Raising a lower bound with batches of operators: 6 electrons in 5 orbitals of nitryl chloride

Nitryl chloride (ClNO₂, SMILES Cl[N+](=O)[O-], with its heavy atoms numbered from the left). Bond lengths in Å: N–O3, N–O4 1.16. We keep 6 electrons in 5 localized RHF/cc-pVDZ orbitals, and freeze the other 34. Filled in the mean field: 1 = σ(N–O3), 2 = π(N–O3), 3 = π(N–O4). Empty: 4 = π*(O3–N–O4), 5 = σ*(N–O3).

Let a_p and b_p remove an up and a down electron from orbital p, and E_pq = a_p†a_q + b_p†b_q. Then H = Σ h_pq E_pq + ½ Σ (pq|rs) (E_pq E_rs − δ_qr E_ps) is defined by these rounded integrals, with h_pq = h_qp and (pq|rs) = (qp|rs) = (rs|pq). Any others are set to zero. That can drop small repulsion integrals, apart from their mean field, which we add to h. With that and the rounding, this H is only a model of the active space. Energies are in millihartree.
h11 = −4424, h22 = −3198, h33 = −2715, h44 = −2714, h55 = −2727, h15 = 25, h23 = −207, h24 = 7, h34 = 300
(11|11) = 947, (11|22) = 663, (11|33) = 388, (11|44) = 566, (11|55) = 827, (22|22) = 636, (22|33) = 337, (22|44) = 499, (22|55) = 638, (33|33) = 636, (33|44) = 499, (33|55) = 391, (44|44) = 554, (44|55) = 561, (55|55) = 793
(12|12) = 74, (13|13) = 8, (14|14) = 26, (15|15) = 195, (23|23) = 28, (24|24) = 137, (25|25) = 36, (34|34) = 137, (35|35) = 9, (45|45) = 36
(11|15) = −11, (11|23) = 38, (11|24) = 20, (11|34) = −128, (22|15) = −75, (22|23) = 2, (22|24) = 97, (22|34) = −98, (33|15) = 65, (33|23) = 2, (33|24) = −98, (33|34) = 97, (44|15) = 44, (44|23) = 28, (44|24) = −44, (44|34) = −44, (55|15) = −33, (55|23) = 27, (55|24) = 37, (55|34) = −118
(12|13) = 12, (12|14) = −10, (12|25) = −13, (12|35) = 18, (12|45) = −45, (13|14) = −13, (13|25) = 10, (13|35) = 7, (13|45) = −11, (14|25) = −26, (14|35) = −9, (14|45) = 14, (15|23) = 45, (15|24) = −124, (15|34) = −19, (23|24) = −42, (23|34) = −42, (24|34) = −4, (25|35) = 4, (35|45) = −16

E₀ is the lowest energy of this finite-basis H for N↑ = 3 up and N↓ = 3 down electrons. Write u_p = a_p†a_p and d_p = b_p†b_p for the occupations. ⟨H⟩ is linear in the moments, the expectation values of normal-ordered products, which make up the reduced density matrices (RDMs). As H is real, we can take the state to be real, so that a product and its adjoint have the same moment. We also average every state over exchanging up and down, so that ⟨d1⟩ = ⟨u1⟩ and so on. Minimizing ⟨H⟩ over all values of the moments that meet a chosen set of necessary conditions is a semidefinite program, and gives a lower bound (the variational 2-RDM method, or bootstrap).

The N-representability conditions that we impose are:
- Sum rules: ⟨(N↑ − 3)X⟩ = ⟨(N↓ − 3)X⟩ = 0, where X is 1, a_p†a_q or b_p†b_q.
- Box bounds: a product of occupations has a moment between 0 and 1, and any other moment is within ±0.5.
- ⟨A†A⟩ ≥ 0 for each single operator A that is a product of one or two creators or annihilators.
- The square O†O has ⟨O†O⟩ ≥ 0 for every real combination O of the operators in a chosen basis, so that their moment matrix ⟨A†B⟩ is positive semidefinite. It has a block for each way of changing N↑ and N↓, up to exchanging them: a†a (with b†b and 1), a†b, aa, ba, a†a†, a†b†, a and a†. Complete blocks give the P (pair), Q (hole pair) and G (particle–hole) conditions.

This H is small enough to diagonalize, so we do that first. To make a trial state, we take the main kets of the exact lowest state, and optimize and round their amplitudes. This trial state, which we don't normalize, gives an upper bound. In its kets, pq creates the singlet pair a_p†b_q† + a_q†b_p†, and pp creates a_p†b_p†.
ψ = 500|11 22 33⟩ − 66|11 22 44⟩ − 65|11 33 44⟩ − 28|22 33 55⟩ − 21|11 23 44⟩ − 18|11 24 33⟩ + 16|15 24 33⟩ − 9|11 22 34⟩ − 9|11 33 55⟩ − 9|12 33 45⟩ + 6|15 33 44⟩ + 6|33 44 55⟩ + 4|15 23 44⟩ − 4|22 33 44⟩ + 4|22 44 55⟩ − 3|15 22 33⟩ + 2|15 22 34⟩
Its energy is U ≈ −13190.993, and its correlation energy, counted from its first ket, is 68. The orbitals hold 1.99, 1.95, 1.96, 0.08 and 0.01 electrons, each rounded separately. By the gap we mean U minus the lower bound, and by a gain or loss a rise or fall of the lower bound. We also solve with complete blocks beforehand, and use that bound and E₀ to judge our progress and decide when to stop.

We start from 27 operators, and add 22 by a quick search that, after each solve, takes the candidate with the highest estimated gain per operator. That gives this basis:
Block a†a: 1, u1, a1†a5, a2†a3, a2†a4, a3†a4, a4†a2, a5†a1, u5, d1, b1†b5, d2, b2†b3, b3†b2, d3, b3†b4, b4†b2, b5†b1, d5
Block a†b: a1†b1, a1†b5, a2†b2, a2†b3, a2†b4, a3†b4, a4†b4, a5†b1, a5†b5
Block aa: a5a1
Block ba: b1a1, b5a1, b3a3, b4a4, b1a5, b5a5
Block a†a†: a1†a5†, a2†a4†
Block a†b†: a1†b1†, a1†b5†, a2†b2†, a2†b3†, a2†b4†, a3†b4†, a5†b1†, a5†b5†
Block a: a1, a5
Block a†: a1†, a5†
The bound is then −13430.4.

For a large molecule, one solve for each operator is too slow, so here we add batches of up to 7. A candidate is an operator or small group that would give its block a negative eigenvalue at the minimizer, and its square is that of the lowest eigenvector. In each round we shortlist up to 80 candidates, by cheap estimates that use ψ. Choices are made before rounding, and ties or very near ties are broken arbitrarily. Gains, losses and computed bounds follow from the rounded gaps, so a very small gain or loss shows as zero. Moments, matrix entries, weights and other diagnostics are each rounded from unrounded values, so they can disagree in the last digits, or show as zero when small. Numbers are computed in floating point unless they are called proved. Proved bounds are rounded outwards, and the windows between them come from the printed numbers, as do percentages. By the minimizer we mean the optimal moments, taken near their analytic centre if they aren't unique.

If a square averages to −v at the minimizer, forcing it up to zero should raise the bound by about kv²/2, where k is its stiffness. A new operator often gains more than that, since it allows other squares too. One extra solve gives the stiffness of every square: 1/k = gᵀ(∇²Φ)⁻¹g, where g is the gradient of that average with respect to the independent moments, and Φ = −μ Σ log det is the interior-point solver's barrier, summed over the blocks and scalar inequalities, at the central path's point with μ = gap/200.

Candidates can overlap, if they push the minimizer the same way. With C_ij = g_iᵀ(∇²Φ)⁻¹g_j, the overlap of two is C_ij/√(C_ii C_jj), and a batch's joint estimate is the maximum of w·v − wᵀCw/2 over weights w ≥ 0. We fill batches in several ways: by violation per operator, by estimate per operator, by whatever adds most to the joint estimate per operator, and by estimate within each of the two most promising blocks, if that gives a full batch that is new. We then solve again for each batch and keep the best. The gains of single candidates and pairs are shown only for comparison, and the pairs are mostly those with the lowest and highest overlaps.

The dual solution is a certificate: it writes ⟨H⟩ as the bound plus nonnegative terms, such as weighted squares. A term's slack is its value in ψ, so the slacks add up to the gap and show where the bound, or ψ, falls short. In a tight certificate, an operator's square can therefore have a large weight only if the operator nearly annihilates ψ. A certificate's split into squares isn't unique, so squares that we quote in different places can come from different splits.

Round 1. The gap is 239.4.
Slack in each block or other part of the certificate, leaving out any that rounds to zero: box bounds 58, single operators 4, a†a 71, a†b 32, ba 62, a†b† 12.
Terms with most slack, taking at most one from each block: the square of b4a4 + 0.64 b3a3 + 0.11 b1a1 + 0.09 b5a5 + … with weight 215 has 61; the square of a2†a4 − 0.66 b1†b5 − 0.62 d3 + 0.57 b4†b2 + … with weight 216 has 50.
The candidates in any of the batches:
add | lowest eigenvector of the enlarged matrix | eigenvalue −v | eigenvector's square in ψ | k | kv²/2 | gain
a1†a3, a2†a5 | 0.7 a1†a3 − 0.7 a2†a5 | −0.49 | 0.005 | 890 | 107 | 15.7
u3 | 0.6 u3 − 0.4 d2 + 0.4 b3†b4 + 0.3 a3†a4 + … | −0.065 | 0.030 | 9800 | 21 | 28.9
a4†a3 | 0.7 b3†b4 + 0.5 a4†a3 − 0.3 b1†b5 − 0.2 a2†a3 + … | −0.23 | 0.19 | 1800 | 48 | 72.6
b1†b3, b2†b5 | 0.7 b1†b3 − 0.7 b2†b5 | −0.49 | 0.005 | 890 | 107 | 15.7
b2†b4 | 0.6 b2†b4 + 0.5 a2†a4 + 0.3 a4†a2 + 0.3 b4†b2 + … | −0.13 | 0.13 | 5000 | 42 | 28.9
b4†b3 | 0.7 a3†a4 + 0.5 b4†b3 − 0.3 a1†a5 + 0.2 d3 + … | −0.23 | 0.17 | 2000 | 53 | 73.3
a3†b3 | 0.7 a3†b3 − 0.4 a5†b5 − 0.4 a1†b5 − 0.4 a1†b1 + … | −0.86 | 0.050 | 330 | 122 | 39.6
a4†b3 | 0.8 a3†b4 − 0.5 a4†b3 + 0.3 a2†b3 + 0.2 a4†b4 + … | −0.17 | 0.15 | 3800 | 55 | 45.1
a3a2 | 0.9 a5a1 + 0.5 a3a2 | −0.29 | 0.24 | 1100 | 46 | 14.4
a4a3 | 0.8 a5a1 − 0.6 a4a3 | −0.39 | 0.009 | 79 | 6.0 | 3.7
a2†a3† | 0.7 a1†a5† + 0.7 a2†a3† + … | −0.50 | <0.001 | 920 | 115 | 16.9
a3†a4† | 0.7 a1†a5† − 0.7 a3†a4† + … | −0.50 | <0.001 | 75 | 9.4 | 5.8
a3†b3† | 0.7 a3†b3† − 0.6 a1†b1† + 0.2 a2†b2† + 0.2 a3†b4† + … | −0.55 | 0.012 | 140 | 21 | 56.7
a4†b3† | 0.7 a4†b3† + 0.6 a3†b4† − 0.3 a2†b3† + 0.2 a2†b4† + … | −0.087 | 0.023 | 2600 | 10 | 15.0
a4†b4† | 0.7 a1†b1† + 0.5 a4†b4† + 0.5 a2†b2† + 0.07 a5†b5† + … | −0.32 | 0.21 | 350 | 18 | 35.7
Some pairs of them:
one | other | overlap | gain from both
a1†a3, a2†a5 | b1†b3, b2†b5 | 1.00 | 23.7
u3 | b2†b4 | −0.24 | 56.4
a3†b3 | a4†b4† | −0.02 | 76.8
a4a3 | a3†a4† | 1.00 | 5.8
The batches:
filled by | candidates | sum of estimates | joint estimate | gain
most violated | a3†b3; a3†b3†; a3†a4†; a2†a3†; a4a3; a4†b4†; a3a2 | 337.4 | 268 | 199.1
highest estimates | a3†b3; a2†a3†; a4†b3; a1†a3, a2†a5; b1†b3, b2†b5 | 506 | 286 | 107.9
best joint estimate | a3†b3; a2†a3†; b4†b3; b2†b4; u3; a4†b3; a4†b3† | 418 | 426 | 167.5
block a†a only | a1†a3, a2†a5; b1†b3, b2†b5; b4†b3; a4†a3; b2†b4 | 357 | 221 | 132.6
We keep a3†b3, a3a2, a4a3, a2†a3†, a3†a4†, a3†b3† and a4†b4†. The new certificate has a3†b3 in the square of a3†b3 − 0.38 a3†b4 − 0.31 a4†b4 + 0.24 a2†b3 + …, with weight 194.

Round 2. The gap is 40.3.
Slack by part: single operators 0.8, a†a 11.9, a†b 18.1, ba 1.0, a†a† 0.5, a†b† 8.0.
Terms with most slack: the square of a2†b4 − 0.4 a2†b3 + 0.34 a1†b5 + 0.33 a3†b4 + … with weight 269 has 14; the square of a3†a4 + 0.98 a2†a4 − 0.97 b1†b5 + 1.17 + … with weight 167 has 8; the square of a2†b2† − 0.73 a3†b4† + 0.49 a3†b3† + 0.38 a1†b1† + … with weight 182 has 6.
The candidates in any of the batches:
add | eigenvector | −v | in ψ | k | kv²/2 | gain
a4†a3 | 0.7 b1†b5 − 0.5 b3†b4 − 0.2 a1†a5 − 0.2 a4†a3 + … | −0.053 | 0.032 | 2800 | 3.9 | 8.0
u4 | 0.6 a2†a4 + 0.5 d1 − 0.4 d3 − 0.2 u4 + … | −0.0041 | 0.0082 | 76000 | 0.6 | 2.2
b2†b4 | 0.7 a2†a4 + 0.6 b2†b4 − 0.2 d3 + 0.2 b3†b4 + … | −0.028 | 0.0084 | 6500 | 2.5 | 5.0
b4†b3 | 0.7 a1†a5 − 0.5 a3†a4 − 0.2 b1†b5 − 0.2 b4†b3 + … | −0.053 | 0.032 | 2800 | 3.9 | 8.0
a3†b2 | 0.7 a1†b5 − 0.7 a3†b2 − 0.1 a2†b3 − 0.1 a3†b4 + … | −0.12 | 0.006 | 440 | 3.2 | 5.1
a4†b2 | 0.7 a1†b5 − 0.6 a2†b4 + 0.3 a4†b4 + 0.2 a4†b2 + … | −0.057 | 0.028 | 4000 | 6.5 | 9.5
b2a2 | 0.7 b4a4 + 0.5 b5a5 + 0.4 b5a1 + 0.1 b2a2 + … | −0.014 | 0.0078 | 4500 | 0.4 | 1.1
b4a3 | 0.8 b5a5 − 0.6 b4a3 − 0.07 b4a4 + 0.04 b1a1 + … | −0.078 | 0.0082 | 570 | 1.7 | 1.8
b3a4 | 0.8 b5a5 − 0.6 b3a4 − 0.07 b4a4 + 0.04 b1a1 + … | −0.078 | 0.0082 | 570 | 1.7 | 1.8
a1†b2†, a3†b5† | 0.8 a1†b2† + 0.7 a3†b5† | −0.11 | 0.010 | 400 | 2.4 | 2.7
a1†b2†, a4†b5† | a1†b2† − 0.2 a4†b5† | −0.027 | 0.024 | 9400 | 3.4 | 4.6
a2†b1†, a5†b3† | 0.8 a2†b1† + 0.7 a5†b3† | −0.11 | 0.010 | 400 | 2.4 | 2.7
a3†b2† | 0.7 a3†b2† − 0.6 a3†b4† + 0.3 a2†b3† − 0.1 a5†b1† + … | −0.029 | 0.0092 | 5800 | 2.4 | 6.3
a4†b2† | 0.6 a2†b4† + 0.6 a4†b2† − 0.3 a1†b5† − 0.3 a5†b1† + … | −0.027 | 0.0067 | 9600 | 3.5 | 6.4
a4†b3† | 0.7 a4†b3† + 0.6 a3†b4† − 0.4 a2†b3† − 0.1 a5†b5† + … | −0.045 | 0.021 | 3600 | 3.6 | 7.4
Some pairs of them:
one | other | overlap | gain from both
b4a3 | b3a4 | 1.00 | 1.9
b4a3 | a1†b2†, a3†b5† | 0.11 | 3.8
a1†b2†, a3†b5† | a2†b1†, a5†b3† | 1.00 | 2.8
a1†b2†, a4†b5† | a2†b1†, a5†b3† | −0.35 | 8.8
The batches:
filled by | candidates | sum of estimates | joint estimate | gain
most violated | a3†b2; b4a3; b3a4; a1†b2†, a3†b5†; a2†b1†, a5†b3† | 11.4 | 4.6 | 7.5
highest estimates | a4†b2; a4†a3; b4†b3; a4†b3†; a4†b2†; a3†b2; b2†b4 | 27.1 | 16 | 26.6
best joint estimate | a4†b2; a3†b2; a4†a3; b4a3; b2a2; a4†b2†; u4 | 19.8 | 20 | 27.1
block a†b† only | a4†b3†; a4†b2†; a3†b2†; a1†b2†, a4†b5†; a2†b1†, a5†b3† | 15.3 | 12 | 17.4
We keep a4†a3, u4, a3†b2, a4†b2, b2a2, b4a3 and a4†b2†.

Round 3. The gap is 13.23.
The candidates in any of the batches:
add | eigenvector | −v | in ψ | k | kv²/2 | gain
a2†a1, a4†a5, b2†b1, b4†b5 | 0.6 a4†a5 + 0.6 b4†b5 − 0.4 a2†a1 − 0.4 b2†b1 | −0.017 | 0.0018 | 11000 | 1.6 | 1.69
u2 | 0.6 b1†b5 + 0.5 a1†a5 + 0.5 a2†a4 − 0.2 u2 + … | −0.00015 | 0.0010 | 800000 | 0.01 | 0.11
a3†a2 | 0.5 b1†b5 + 0.5 a1†a5 + 0.3 a2†a4 + 0.3 a3†a2 + … | −0.00045 | 0.0026 | 110000 | 0.01 | 0.16
b2†b4 | 0.7 b2†b4 + 0.7 a2†a4 + 0.1 a3†a4 + 0.08 a4†a2 + … | −0.0044 | 0.0019 | 39000 | 0.38 | 0.64
b4†b3 | 0.6 a3†a4 + 0.5 b3†b4 − 0.4 a2†a4 + 0.09 b4†b3 + … | −0.0016 | 0.00080 | 150000 | 0.19 | 0.34
a4†b3 | 0.7 a1†b5 − 0.6 a3†b4 + 0.1 a4†b3 − 0.1 a5†b5 + … | −0.015 | 0.0054 | 7200 | 0.81 | 1.29
a1†b2†, a2†b1†, a4†b5†, a5†b4† | 0.7 a1†b2† + 0.7 a2†b1† − 0.1 a4†b5† − 0.1 a5†b4† | −0.022 | 0.0049 | 12000 | 2.9 | 2.00
a4†b3† | 0.7 a4†b3† + 0.6 a3†b4† − 0.3 a2†b3† + 0.1 a4†b2† + … | −0.0027 | 0.00075 | 51000 | 0.19 | 0.42
Some pairs of them:
one | other | overlap | gain from both
a2†a1, a4†a5, b2†b1, b4†b5 | a1†b2†, a2†b1†, a4†b5†, a5†b4† | 0.29 | 3.38
a2†a1, a4†a5, b2†b1, b4†b5 | a4†b3† | 0.08 | 2.31
a3†a2 | b4†b3 | 0.24 | 0.41
a4†b3 | a1†b2†, a2†b1†, a4†b5†, a5†b4† | −0.25 | 3.68
The batches:
filled by | candidates | sum of estimates | joint estimate | gain
most violated | a4†b3; a1†b2†, a2†b1†, a4†b5†, a5†b4†; b2†b4; a4†b3† | 4.28 | 4.9 | 4.88
highest estimates | a4†b3; a1†b2†, a2†b1†, a4†b5†, a5†b4†; b2†b4; a4†b3† | 4.28 | 4.9 | 4.88
best joint estimate | a4†b3; a1†b2†, a2†b1†, a4†b5†, a5†b4†; b2†b4; u2 | 4.10 | 5.2 | 4.72
block a†a only | a2†a1, a4†a5, b2†b1, b4†b5; b2†b4; b4†b3; a3†a2 | 2.18 | 2.2 | 2.85
We keep b2†b4, a4†b3, a1†b2†, a2†b1†, a4†b3†, a4†b5† and a5†b4†. Since b2†b4 puts an electron into the nearly full π(N–O3), it nearly annihilates ψ, and its square averages to only 0.023 there. The new certificate has b2†b4 in the square of b2†b4 + 0.71 u5 + 0.61 u1 − 0.78 + …, with weight 204.

Round 4. The gap is 8.35.
Slack by part: box bounds 0.3, single operators 0.7, a†a 2.1, a†b 1.7, ba 0.5, a†a† 0.5, a†b† 2.6.
Terms with most slack: the square of a2†b2† + 0.91 a2†b3† + 0.82 a1†b1† − 0.62 a4†b3† + … with weight 90 has 1.0; the square of a1†b5 + 0.44 a1†b1 + 0.3 a5†b5 + 0.12 a2†b4 + … with weight 715 has 1.0; the square of a1†a5 + 0.68 b1†b5 − 0.41 a2†a4 − 0.3 u5 + … with weight 785 has 0.8.
The candidates in any of the batches:
add | eigenvector | −v | in ψ | k | kv²/2 | gain
b2†b1, b4†b5 | 0.9 b4†b5 − 0.5 b2†b1 | −0.0061 | 0.0025 | 43000 | 0.80 | 0.80
b4a2 | 0.8 b5a5 − 0.5 b4a2 + 0.1 b5a1 + 0.1 b1a5 + … | −0.0079 | 0.0053 | 960 | 0.03 | 0.07
b2a4 | 0.9 b5a5 − 0.5 b2a4 + 0.1 b5a1 + 0.1 b1a5 + … | −0.0080 | 0.0057 | 1000 | 0.03 | 0.08
a1†a4†, a2†a5† | 0.9 a1†a4† − 0.5 a2†a5† | −0.0061 | 0.0019 | 44000 | 0.82 | 0.80
a1†b3† | 0.7 a1†b3† + 0.5 a2†b1† + 0.4 a1†b2† − 0.07 a4†b5† + … | −0.0028 | 0.0023 | 18000 | 0.07 | 0.23
a1†b4†, a2†b5†, a3†b5† | 0.8 a1†b4† − 0.5 a2†b5† − 0.3 a3†b5† − 0.2 a2†b1† + … | −0.0049 | 0.0039 | 53000 | 0.64 | 0.92
a4†b1†, a5†b2†, a5†b3† | 0.8 a4†b1† − 0.5 a5†b2† − 0.3 a5†b3† − 0.2 a1†b2† + … | −0.0049 | 0.0039 | 53000 | 0.64 | 0.92
a5†b2† | 0.7 a1†b2† + 0.7 a2†b1† − 0.1 a5†b2† − 0.08 a4†b5† + … | −0.00019 | 0.0024 | 1500000 | 0.03 | 0.04
Some pairs of them:
one | other | overlap | gain from both
b4a2 | b2a4 | 1.00 | 0.09
a1†a4†, a2†a5† | a1†b4†, a2†b5†, a3†b5† | 0.19 | 1.20
a1†b3† | a1†b4†, a2†b5†, a3†b5† | −0.57 | 1.51
a1†b4†, a2†b5†, a3†b5† | a4†b1†, a5†b2†, a5†b3† | 1.00 | 1.24
The batches:
filled by | candidates | sum of estimates | joint estimate | gain
most violated | b2a4; b4a2; a1†a4†, a2†a5†; b2†b1, b4†b5; a1†b3† | 1.75 | 1.0 | 1.29
highest estimates | a1†a4†, a2†a5†; b2†b1, b4†b5; a1†b4†, a2†b5†, a3†b5† | 2.26 | 1.2 | 1.20
best joint estimate | a1†a4†, a2†a5†; a1†b4†, a2†b5†, a3†b5†; a1†b3†; a5†b2† | 1.56 | 2.0 | 2.13
block a†b† only | a1†b4†, a2†b5†, a3†b5†; a4†b1†, a5†b2†, a5†b3†; a1†b3† | 1.35 | 1.4 | 1.97
We keep a1†a4†, a2†a5†, a1†b3†, a1†b4†, a2†b5†, a3†b5† and a5†b2†.

Round 5. The gap is 6.22.
Terms with most slack: the square of a1†b4† − 0.5 a2†b1† − 0.37 a2†b5† − 0.34 a1†b2† + … with weight 261 has 0.9; the square of a2†b2 + 0.58 a1†b1 − 0.46 a2†b4 + 0.45 a3†b2 + … with weight 235 has 0.8; the square of a1†a5 + 0.96 b1†b5 − 0.67 a2†a4 + 0.72 + … with weight 440 has 0.6.
The candidates in any of the batches:
add | eigenvector | −v | in ψ | k | kv²/2 | gain
a1†a4, a2†a5, b1†b4, b2†b5 | 0.5 a1†a4 + 0.5 b1†b4 − 0.5 a2†a5 − 0.5 b2†b5 | −0.0040 | 0.00042 | 46000 | 0.37 | 0.50
u2 | 0.6 b1†b5 + 0.6 a1†a5 − 0.2 b3†b4 − 0.2 u2 + … | −0.000062 | 0.00039 | 6600000 | 0.01 | 0.05
a3†a2 | 0.6 b1†b5 + 0.6 a1†a5 + 0.4 a2†a4 + 0.2 a3†a2 + … | −0.00010 | 0.00040 | 2100000 | 0.01 | 0.05
u3 | 0.6 b1†b5 + 0.6 a1†a5 − 0.2 b3†b4 + 0.2 u3 + … | −0.000067 | 0.00031 | 3600000 | 0.01 | 0.05
b3a2 | 0.8 b4a4 + 0.4 b5a1 + 0.4 b1a5 − 0.04 b3a2 + … | −0.0014 | 0.0044 | 34000 | 0.03 | 0.04
b4a2 | 0.8 b5a5 + 0.4 b4a4 + 0.3 b5a1 − 0.3 b4a2 + … | −0.0015 | 0.0032 | 2900 | <0.01 | 0.02
b2a3 | 0.8 b4a4 + 0.4 b5a1 + 0.4 b1a5 − 0.04 b2a3 + … | −0.0012 | 0.0047 | 34000 | 0.02 | 0.03
b2a4 | 0.9 b5a5 + 0.3 b4a4 − 0.2 b2a4 + 0.2 b1a5 + … | −0.0015 | 0.0027 | 2800 | <0.01 | 0.01
a1†a3† | 0.7 a1†a3† − 0.6 a1†a4† + 0.3 a2†a5† | −0.00081 | 0.00090 | 52000 | 0.02 | 0.03
a3†a5† | 0.8 a1†a4† − 0.5 a2†a5† − 0.2 a3†a5† | −0.00091 | 0.0014 | 230000 | 0.10 | 0.09
a3†a5†, a4†a5† | 0.8 a1†a4† − 0.5 a2†a5† − 0.3 a3†a5† + 0.03 a4†a5† | −0.0018 | 0.00078 | 180000 | 0.29 | 0.24
a4†b1† | 0.6 a4†b1† + 0.6 a1†b3† + 0.4 a1†b4† − 0.1 a1†b2† + … | −0.00082 | 0.0018 | 59000 | 0.02 | 0.07
a5†b3† | 0.7 a1†b4† + 0.5 a1†b3† + 0.3 a5†b2† + 0.2 a5†b3† + … | −0.00030 | 0.0010 | 880000 | 0.04 | 0.08
Some pairs of them:
one | other | overlap | gain from both
a1†a4, a2†a5, b1†b4, b2†b5 | a3†a5†, a4†a5† | −0.26 | 1.11
b3a2 | b2a3 | 1.00 | 0.09
b4a2 | b2a4 | 1.00 | 0.03
b2a4 | a3†a5† | −0.02 | 0.11
The batches:
filled by | candidates | sum of estimates | joint estimate | gain
most violated | b4a2; b2a4; b3a2; b2a3; a3†a5†; a4†b1†; a1†a3† | 0.19 | 0.15 | 0.29
highest estimates | a3†a5†, a4†a5†; a1†a4, a2†a5, b1†b4, b2†b5; a5†b3† | 0.70 | 0.90 | 1.18
best joint estimate | a3†a5†, a4†a5†; a1†a4, a2†a5, b1†b4, b2†b5; a3†a2 | 0.67 | 1.0 | 1.16
block a†a only | a1†a4, a2†a5, b1†b4, b2†b5; u2; a3†a2; u3 | 0.40 | 0.40 | 0.61
We keep a1†a4, a2†a5, b1†b4, b2†b5, a3†a5†, a4†a5† and a5†b3†. Since a2†a5 takes an electron from the nearly empty σ*(N–O3), it nearly annihilates ψ, and its square averages to only 0.0019 there. The new certificate has a2†a5 in the square of a2†a5 + b2†b5 − 0.55 a1†a4 − 0.55 b1†b4, with weight 99.

Round 6. The gap is 5.04.
The candidates in any of the batches:
add | eigenvector | −v | in ψ | k | kv²/2 | gain
a2†a1, a4†a5, b2†b1, b4†b5 | 0.5 a4†a5 + 0.5 b4†b5 + 0.3 a1†a4 + 0.3 b1†b4 + … | −0.0047 | 0.0015 | 50000 | 0.55 | 0.46
a3†a5 | 0.7 a3†a5 + 0.5 a2†a5 + 0.5 b2†b5 − 0.2 b1†b4 + … | −0.0010 | 0.00034 | 110000 | 0.06 | 0.09
a5†a2 | 0.7 b2†b5 + 0.5 a2†a5 − 0.5 b1†b4 + 0.05 a5†a2 + … | −0.0013 | 0.0011 | 260000 | 0.22 | 0.32
a5†a4 | 0.9 b2†b5 − 0.4 a5†a4 + 0.2 a2†a5 − 0.09 b1†b4 + … | −0.0055 | 0.0060 | 630 | 0.01 | 0.03
b5†b2 | 0.7 a2†a5 + 0.5 b2†b5 − 0.5 a1†a4 + 0.05 b5†b2 + … | −0.0013 | 0.0011 | 260000 | 0.22 | 0.32
b5†b4 | 0.9 a2†a5 − 0.4 b5†b4 + 0.2 b2†b5 − 0.09 a1†a4 + … | −0.0055 | 0.0060 | 630 | 0.01 | 0.03
a2†b5, a5†b4 | 0.9 a2†b5 + 0.4 a5†b4 | −0.0032 | 0.0082 | 480 | <0.01 | 0.00
b4a2 | 0.9 b5a5 − 0.5 b4a2 + 0.1 b4a3 + 0.05 b1a1 + … | −0.010 | 0.0050 | 350 | 0.02 | 0.03
b2a4 | 0.9 b5a5 − 0.5 b2a4 + 0.05 b1a1 − 0.04 b4a3 + … | −0.0094 | 0.0055 | 370 | 0.02 | 0.03
a4†b1† | 0.6 a4†b1† − 0.6 a1†b4† + 0.3 a2†b5† − 0.3 a5†b2† + … | −0.0019 | 0.00070 | 100000 | 0.18 | 0.28
Some pairs of them:
one | other | overlap | gain from both
a2†a1, a4†a5, b2†b1, b4†b5 | a2†b5, a5†b4 | −0.25 | 0.46
a5†a2 | b5†b2 | 1.00 | 0.32
a5†a4 | b5†b2 | 0.28 | 0.32
a5†a4 | b5†b4 | 1.00 | 0.03
The batches:
filled by | candidates | sum of estimates | joint estimate | gain
most violated | b4a2; b2a4; a5†a4; b5†b4; a4†b1†; a2†b5, a5†b4 | 0.24 | 0.19 | 0.31
highest estimates | a5†a2; b5†b2; a4†b1†; a2†a1, a4†a5, b2†b1, b4†b5 | 1.17 | 0.73 | 0.90
best joint estimate | a5†a2; a2†a1, a4†a5, b2†b1, b4†b5; a3†a5; b2a4 | 0.85 | 0.82 | 1.01
block a†a only | a5†a2; b5†b2; a2†a1, a4†a5, b2†b1, b4†b5; a3†a5 | 1.05 | 0.79 | 1.06
We keep a2†a1, a3†a5, a4†a5, a5†a2, b2†b1, b4†b5 and b5†b2.

Round 7. The gap is 3.98.
Slack by part: a†a 1.48, a†b 0.33, ba 0.18, a†a† 0.73, a†b† 1.26.
Terms with most slack: the square of a1†b4† − 0.41 a2†b1† + 0.38 a5†b2† − 0.31 a2†b5† + … with weight 232 has 0.6; the square of a1†a5 + 0.94 b1†b5 − 0.59 a2†a4 − 0.56 b2†b4 + … with weight 410 has 0.43; the square of a1†a5† + 0.92 a2†a4† + 0.13 a3†a4† + … with weight 216 has 0.37.
The candidates in any of the batches:
add | eigenvector | −v | in ψ | k | kv²/2 | gain
a1†a2 | 0.6 a1†a4 − 0.4 b4†b5 + 0.4 b2†b5 − 0.3 a1†a2 + … | −0.00070 | 0.0014 | 200000 | 0.05 | 0.11
a3†a1 | 0.6 a4†a5 + 0.5 b4†b5 − 0.4 a2†a1 − 0.2 a3†a1 + … | −0.00090 | 0.0014 | 510000 | 0.21 | 0.24
a3†a1, b1†b2, b5†b4 | 0.5 a4†a5 + 0.5 b1†b2 − 0.4 a2†a1 + 0.4 a3†a5 + … | −0.0026 | 0.0017 | 140000 | 0.47 | 0.74
a4†a1 | 0.6 b1†b4 + 0.4 a2†a5 − 0.4 b2†b5 + 0.05 a4†a1 + … | −0.0017 | 0.0011 | 230000 | 0.33 | 0.47
b1†b2, b5†b4 | 0.5 a3†a5 + 0.5 b1†b2 + 0.5 a4†a5 − 0.3 a2†a1 + … | −0.0019 | 0.0018 | 100000 | 0.18 | 0.36
b3†b1 | 0.6 b4†b5 + 0.5 a4†a5 − 0.4 b2†b1 − 0.2 b3†b1 + … | −0.00089 | 0.0014 | 550000 | 0.22 | 0.24
b4†b1 | 0.6 a1†a4 + 0.4 b2†b5 + 0.4 b4†b5 + 0.05 b4†b1 + … | −0.0018 | 0.0011 | 260000 | 0.42 | 0.58
b4†b3 | 0.7 a1†a5 − 0.4 a3†a4 − 0.3 a2†a4 − 0.05 b4†b3 + … | −0.000030 | 0.00022 | 8300000 | <0.01 | 0.02
a4†b1† | 0.6 a1†b4† − 0.6 a4†b1† − 0.4 a2†b5† + 0.4 a5†b2† + … | −0.00095 | 0.00079 | 390000 | 0.18 | 0.22
Some pairs of them:
one | other | overlap | gain from both
a1†a2 | a4†b1† | −0.38 | 0.32
a3†a1 | b3†b1 | 0.99 | 0.33
a4†a1 | b4†b1 | 0.96 | 0.62
b4†b3 | a4†b1† | −0.01 | 0.23
The batches:
filled by | candidates | sum of estimates | joint estimate | gain
most violated | b4†b1; a4†a1; b1†b2, b5†b4; a4†b1†; a3†a1; b3†b1 | 1.54 | 0.91 | 1.55
highest estimates | b4†b1; a4†a1; b3†b1; a3†a1; a4†b1†; b1†b2, b5†b4 | 1.54 | 0.91 | 1.55
best joint estimate | b4†b1; a4†b1†; b3†b1; a3†a1, b1†b2, b5†b4; b4†b3 | 1.29 | 1.0 | 1.50
block a†a only | b4†b1; a4†a1; b3†b1; a3†a1; b1†b2, b5†b4; a1†a2 | 1.41 | 0.66 | 1.50
We keep a3†a1, a4†a1, b1†b2, b3†b1, b4†b1, b5†b4 and a4†b1†.

With 49 operators added, the bound is −13193.427 and the gap is 2.434. We stop here, because little is left to gain in this way.

To judge what completing one block would gain, we can add up kv²/2 over the negative eigenvectors that it would have at the last minimizer:
block | lowest eigenvalue | Σ kv²/2 | gain
a†a | −0.00075 | 0.12 | 0.218
a†b | −0.00046 | 0.022 | 0.027
aa | 0.0007 | 0 | 0.000
ba | −0.00026 | 0.002 | 0.009
a†a† | −0.00020 | 0.007 | 0.013
a†b† | −0.0012 | 0.12 | 0.094
Completing every block, which gives all of P, Q and G, would leave a gap of 2.149. Adding the T1 and T2 conditions as well, ⟨O†O + OO†⟩ ≥ 0 for every cubic O, would leave 0.239.

Call an orbital full if it holds over 1.5 electrons in ψ, empty if under 0.5, and otherwise half-full. This is what the bound loses when a whole class of operators is taken out of the basis, leaving aside the constant and any linear operators:
takes electrons from | puts them into | operators | loss
full | full | 17 | 404
empty | full | 14 | 337
full | empty | 12 | 251.0
empty | empty | 8 | 64.1
empty, full | – | 5 | 0.039
full, full | – | 4 | 0.92
empty, empty | – | 2 | 0.92
– | empty, full | 18 | 10.27
– | full, full | 8 | 39.7
– | empty, empty | 5 | 16.86

The sum-of-squares certificate for the conditions that we chose, rounded to rational numbers and verified in exact arithmetic, proves E₀ ≥ −13193.428. These are some of its main squares:
weight | operator | slack
1044 | a1†a5 + 0.58 b1†b5 − 0.26 a2†a4 − 0.19 d5 + … | 0.28
696 | a3†b3† + 0.31 a4†b3† + 0.24 a3†b4† + 0.14 a4†b4† + … | 0.02
355 | a4†a5 − 0.62 a2†a1 + 0.33 b4†b5 − 0.3 b2†b1 + … | 0.47
304 | b1†b5 − 0.51 b2†b4 − 0.45 b3†b4 − 0.46 + … | 0.16
159 | a2†b4 − 0.47 a3†b4 − 0.46 a2†b2 + 0.32 a3†b3 + … | 0.08
146 | b2†b4 + 0.81 a2†a4 + 0.53 d5 + 0.5 d1 + … | 0.22
To see why a3†b3† and a4†b4† go together, note that a3†b3†|11 22 44⟩ = a4†b4†|11 22 33⟩. These kets have amplitudes −66 and 500 in ψ, so they cancel in a3†b3† + 0.13 a4†b4†. Its square averages to 0.00001 in ψ, against 0.017 for a3†b3† alone.

With the trial state, we have proved −13193.428 ≤ E₀ ≤ −13190.993, a window of 2.435, or 3.6% of ψ's correlation energy. Our earlier diagonalization gave E₀ ≈ −13191.183, so the lower bound is off by 2.245 and the upper by 0.190.